The low levels of Li₉H₈³⁴⁺ as a centred cube with a larger concentric cube

Nucleus 1 (charge 3) is at the origin; nuclei 2–9 (charge 3) are 0.48 from the origin along (±1,±1,±1); nuclei 10–17 (charge 1) are 0.96 from the origin along (±1,±1,±1). They are held fixed. An electron in ℝ³, at distances r₁, …, r₁₇ from them, has H = −½Δ − 3/r₁ − … − 3/r₉ − 1/r₁₀ − … − 1/r₁₇ in atomic units. Which levels lie below −30.42, and in what order?

Bounds are rounded outwards (lower ones down, upper ones up). Gaps come from the printed bounds.

The point group Oh makes the sites within {2–9} and {10–17} equivalent. Its 10 symmetry sectors are named here by a function that belongs to each, about the centroid, (s) being the invariant one; (x²−y²) is 2-fold, and (x,y,z) and (xy) are 3-fold. The second level of (s) is called 2(s). One s orbital on each of the 17 sites spans 3×(s), 2×(x,y,z), 2×(xy) and 2×(xyz).

The table gives the distances Rᵢⱼ and, from their unrounded values, the potential of the other charges Zⱼ and ⟨H⟩ (rounded up) in each nucleus's own 1s orbital.
site | to 1 | to 2–9 | to 10–17 | Σ Zⱼ/Rᵢⱼ | 1s energy
1 | – | 0.48 (×8) | 0.96 (×8) | 58.3 | −55.8
2 | 0.48 | 0.554 (×3), 0.784 (×3), 0.96 | 0.48, 0.919 (×3), 1.21 (×3), 1.44 | 45.6 | −46.9
10 | 0.96 | 0.48, 0.919 (×3), 1.21 (×3), 1.44 | 1.11 (×3), 1.57 (×3), 1.92 | 33.8 | −24.2

By Birman–Schwinger, the levels below −(7.8)²/2 are as many as the eigenvalues above 7.8 of Σ ZᵢPᵢₙ/n, where Zᵢ is site i's charge and Pᵢₙ projects on its shell n of Sturmians (hydrogen orbitals with exponent 7.8) in the inner product of −½Δ + 30.42. Past shell N, replacing 1/n by 0 can only lower that count, and by 1/(N+1) only raise it. The larger count is finite once 35/(N+1) < 7.8, from N = 4 on. Interval arithmetic gives these numbers of levels in each sector, and of states in all:
N | (s) | (x,y,z) | (xy) | (x²−y²) | (xyz) | others | states | time
2 | ≥1 | ≥0 | ≥0 | ≥0 | ≥0 | ≥0 | ≥1 | 20 ms
3 | ≥1 | ≥0 | ≥0 | ≥0 | ≥0 | ≥0 | ≥1 | 20 ms
4 | 1–5 | 1–5 | 0–4 | 0–2 | 0–2 | 0–2 | 4–44 | 80 ms
6 | 2 | 1–2 | 1 | 1 | 0–1 | 0 | 10–14 | 0.1 s
8 | 2 | 2 | 1 | 1 | 1 | 0 | 14 | 0.3 s
So exactly 14 states, not counting spin, lie below −30.42.

Moving the exponent from 7.8 until a count changes encloses each level E.
level | N=4 (0.3 s) | N=8 (0.5 s) | N=13 (3.7 s) | functions | last gap/(−E)
1(s) | [−63.8, −50.6] | [−60.84, −60.39] | [−60.764, −60.704] | 409 | 0.1%
2(s) | [−48.0, −26.7] | [−41.5, −39.9] | [−41.22, −41.10] | 409 | 0.3%
1(x,y,z) | [−53.8, −36.7] | [−49.44, −48.59] | [−49.311, −49.234] | 978 | 0.2%
2(x,y,z) | [−39, −17] | [−31.8, −30.4] | [−31.607, −31.574] | 978 | 0.1%
1(xy) | [−48.6, −24.5] | [−41.2, −39.4] | [−40.94, −40.78] | 966 | 0.4%
1(x²−y²) | [−40.9, −22.2] | [−36.48, −35.58] | [−36.408, −36.390] | 585 | 0.05%
1(xyz) | [−45.5, −14.1] | [−34.4, −31.3] | [−33.81, −33.55] | 392 | 0.8%
Of 19 pairs of levels in different sectors, these columns order 4, 17 and 19. N = 13 proves 1(s) < 1(x,y,z) < 2(s) < 1(xy) < 1(x²−y²) < 1(xyz) < 2(x,y,z).

The first excitation, to 1(x,y,z), costs between 11.3 and 11.6.

With all lengths times 0.5, N = 13 gives 1(s) in [−107.11, −107.07], 1(x,y,z) in [−78.052, −78.007], 2(s) in [−59.301, −59.273], 1(xy) in [−55.920, −55.863], 1(x²−y²) in [−51.0293, −51.0208], 1(xyz) in [−39.067, −39.001] and 2(x,y,z) in [−43.910, −43.875]. So on the way 1(xyz) crosses 2(x,y,z).